A lower bound worked in full for the propadienylidene radical anion (H₂CCC⁻) with C1–C2 at 2.7 Å, (3e, 3o)

The model geometry is planar C2v, with these bond lengths in Å: C1–C2 1.37; C2–C3 1.28; C1–H1, C1–H2 1.10. Angles: C1–C2–C3 180°, H1–C1–C2 122°. From there C1–C2 is set to 2.7 Å, the pieces moving rigidly. H is the Coulomb Hamiltonian of 3 electrons in the 3 natural orbitals of a ²B₁ CASSCF/cc-pVDZ solution, with 9 inner orbitals (6 a₁, 1 b₁, 2 b₂) kept full.

Orbitals (C2v labels; main atomic weights):
1 (a₁): σ(C1–C2); C1 2p 40%, C2 2p 30%
2 (b₁): C1 2pπ
3 (a₁): σ*(C1–C2); C1 2p 31%, C2 2p 31%, C2 2s 15%

With E_pq = Σ_σ a†_pσ a_qσ, and leaving out the constant energy of the nuclei and inner orbitals, H = Σ h_pq E_pq + ½ Σ (pq|rs)(E_pq E_rs − δ_qr E_ps). The integrals below, rounded to whole millihartrees (mEh), define this finite model, whose lower bounds say nothing about the continuum. Those not related to them by permutation symmetry are zero.
h₁₁ = −952, h₂₂ = −940, h₃₃ = −816, h₁₃ = −188
(11|11) = 419, (22|22) = 555, (33|33) = 441, (11|22) = 363, (11|33) = 423, (22|33) = 363
(12|12) = 25, (13|13) = 173, (23|23) = 25
(11|13) = 29, (12|23) = 25, (13|22) = 155, (13|33) = 11

Enclose its lowest doublet energy E by a trial state and a certificate short enough to check.

Energy bounds are rounded outwards (lower ones down, upper ones up), and floors on eigenvalues and the certificate's constant are rounded down. Gaps come from the printed energies.

The determinant Φ with occupations |210⟩ has E₀ = 2h₁₁ + h₂₂ + (11|11) + 2(11|22) − (12|12) = −1724. These orthogonal functions have its spin:
E₃₁²Φ/2, with coupling to Φ (13|13) = 173, lies −2h₁₁ + 2h₃₃ − (11|11) + (33|33) − 2(11|22) + 2(22|33) + (12|12) − (23|23) = 294 above it
E₂₁E₃₂Φ, with squared norm 2 and coupling to Φ −h₁₃ − (11|13) + 2(12|23) − (13|22) = 54
On Φ and these, H − E₀ has the lower triangle [0; 173, 294; 54, −3, 182]. The coefficients 1, −0.46, −0.16 give E ≤ −1724 − 110.012/1.2628 ≤ −1811.11. Full CI, which is numerically exact, gives E ≤ −1818.851, so the correlation energy E₀ − E is 94.851 mEh.

On 3 electrons, H is a sum over pairs of K = (h + h′)/2 + v, where h and h′ act on the pair's two electrons and v is their repulsion. A doublet has on average 1.5 singlet and 1.5 triplet pairs. Each costs at least K's lowest eigenvalue for its spin (the D condition). The normalized pair 11 has 2×(−952)/2 + 419 = −533.0, and 12 has (−952 − 940)/2 + 363 ± 25. Here are K's blocks, as rounded lower triangles, each with a floor on its eigenvalues that was proved by exact elimination.
Singlet 11, 13, 22, 33: [−533.0; −91.9, −288.0; 25.0, 35.4, −385.0; 173.0, −117.4, 25.0, −375.0] ≥ −645.3
Singlet 12, 23: [−558.0; 86.0, −490.0] ≥ −616.5
Triplet 12, 23: [−608.0; −36.0, −540.0] ≥ −623.6
Triplet 13: −634.0
So E ≥ −1.5×645.3 − 1.5×634.0 ≥ −1919.0, a gap of 106% of the correlation energy.

Holes give the Q condition. The full shell has the Fock elements F₁₁ = −952 + 419 + 2×363 − 25 + 2×423 − 173 = 841, F₂₂ = −940 + 555 + 2×363 − 25 + 2×363 − 25 = 1017, F₃₃ = −816 + 441 + 2×423 − 173 + 2×363 − 25 = 999 and F₁₃ = 137, and the energy tr(h + F) = 149. Its 3 holes have −F for h and the same repulsion, and form 1.5 singlet and 1.5 triplet pairs.
Singlet 11, 13, 22, 33: [−422.0; −55.9, −324.0; 25.0, 35.4, −462.0; 173.0, −81.3, 25.0, −558.0] ≥ −680.4
Singlet 12, 23: [−541.0; 111.5, −620.0] ≥ −698.8
Triplet 12, 23: [−591.0; −61.5, −670.0] ≥ −703.6
Triplet 13: −670.0
So E ≥ 149 − 1.5×698.8 − 1.5×703.6 = −1954.6, a gap of 143%.

Subtracting squares first does better. Let γ_pq = ⟨E_pq⟩ and Γ_pq,rs = Σ_στ ⟨a†_pσ a†_qτ a_sτ a_rσ⟩ = Γ_qp,sr = Γ_rs,pq in a real state, so that ⟨H⟩ = Σ h_pq γ_pq + ½ Σ (pr|qs) Γ_pq,rs. ‖B‖² is ⟨B†B⟩ summed over any spin components, and P†_pq = a†_p↑a†_q↓ + a†_q↑a†_p↓ (one term if p = q).
s₁ = ‖P†₁₁ − 0.68P†₁₃ + 0.51P†₃₃‖² = 2.1849 − 1.4624γ₁₁ − 0.7225γ₃₃ + 2.0536γ₁₃ + 0.5Γ₁₁,₁₁ + 0.4624Γ₁₃,₁₃ + 0.4624Γ₁₃,₃₁ + 0.13005Γ₃₃,₃₃ − 1.36Γ₁₁,₁₃ + 0.51Γ₁₁,₃₃ − 0.6936Γ₁₃,₃₃
s₂ = ‖P†₁₃ + 0.55P†₁₁ + 0.27P†₃₃‖² = 2.3754 − 1.3025γ₁₁ − 1.0729γ₃₃ − 1.64γ₁₃ + 0.15125Γ₁₁,₁₁ + Γ₁₃,₁₃ + Γ₁₃,₃₁ + 0.03645Γ₃₃,₃₃ + 1.1Γ₁₁,₁₃ + 0.1485Γ₁₁,₃₃ + 0.54Γ₁₃,₃₃
s₃ = ‖E₁₂ + E₂₃ + 0.5E₂₁ + 0.5E₃₂‖² = 0.25γ₁₁ + 1.25γ₂₂ + γ₃₃ + γ₁₃ + 1.25Γ₁₂,₂₁ + 1.25Γ₂₃,₃₂ + Γ₁₁,₂₂ + 2Γ₁₂,₂₃ + 2.5Γ₁₃,₂₂ + Γ₂₂,₃₃

In ⟨H⟩ − 143.9s₁ − 46.6s₂ − 25s₃, these coefficients change:
constant: −2.1849×143.9 − 2.3754×46.6 ≥ −425.11
γ₁₁: −952 + 1.4624×143.9 + 1.3025×46.6 − 0.25×25 ≈ −687.11
γ₂₂: −940 − 1.25×25 = −971.25
γ₃₃: −816 + 0.7225×143.9 + 1.0729×46.6 − 25 ≈ −687.04
γ₁₃: −376 − 2.0536×143.9 + 1.64×46.6 − 25 ≈ −620.09
Γ₁₁,₁₁: 209.5 − 0.5×143.9 − 0.15125×46.6 ≈ 130.5
Γ₁₂,₂₁: 25 − 1.25×25 = −6.25
Γ₁₃,₁₃: 423 − 0.4624×143.9 − 46.6 ≈ 309.86
Γ₁₃,₃₁: 173 − 0.4624×143.9 − 46.6 ≈ 59.86
Γ₂₃,₃₂: 25 − 1.25×25 = −6.25
Γ₃₃,₃₃: 220.5 − 0.13005×143.9 − 0.03645×46.6 ≈ 200.09
Γ₁₁,₁₃: 58 + 1.36×143.9 − 1.1×46.6 ≈ 202.44
Γ₁₁,₂₂: 25 − 25 = 0
Γ₁₁,₃₃: 173 − 0.51×143.9 − 0.1485×46.6 ≈ 92.69
Γ₁₂,₂₃: 50 − 2×25 = 0
Γ₁₃,₂₂: 50 − 2.5×25 = −12.5
Γ₁₃,₃₃: 22 + 0.6936×143.9 − 0.54×46.6 ≈ 96.65
Γ₂₂,₃₃: 25 − 25 = 0
Sharing each, unrounded, among its equal moments gives new integrals, and a new K.
Singlet 11, 13, 22, 33: [−426.11; −76.09, −317.35; 0, −8.84, −416.25; 92.69, −150.90, 0, −286.86] ≥ −472.43
Singlet 12, 23: [−472.43; −0.02, −472.39] ≥ −472.45
Triplet 12, 23: [−459.93; 0.02, −459.89] ≥ −459.95
Triplet 13: at least −437.08
So E ≥ −425.11 − 1.5×472.45 − 1.5×459.95 = −1823.71, a gap of 5.1%, and with the short trial state −1823.71 ≤ E ≤ −1811.11.

What each square buys, with the weights optimized afresh each time:
square | E ≥ with those up to it | E ≥ with all but it
s₁ | −1857.3 | −1906.3
s₂ | −1838.8 | −1852.1
s₃ | −1823.7 | −1838.8

A semidefinite program over all squares of aa, a†a† and a†a (DQG) certifies −1822.89 (a gap of 4.3%, in 0.01 s). Adding T1 and T2′, the sums of two squares of cubic operators whose three-electron terms cancel, gives −1818.852 (exact but for rounding).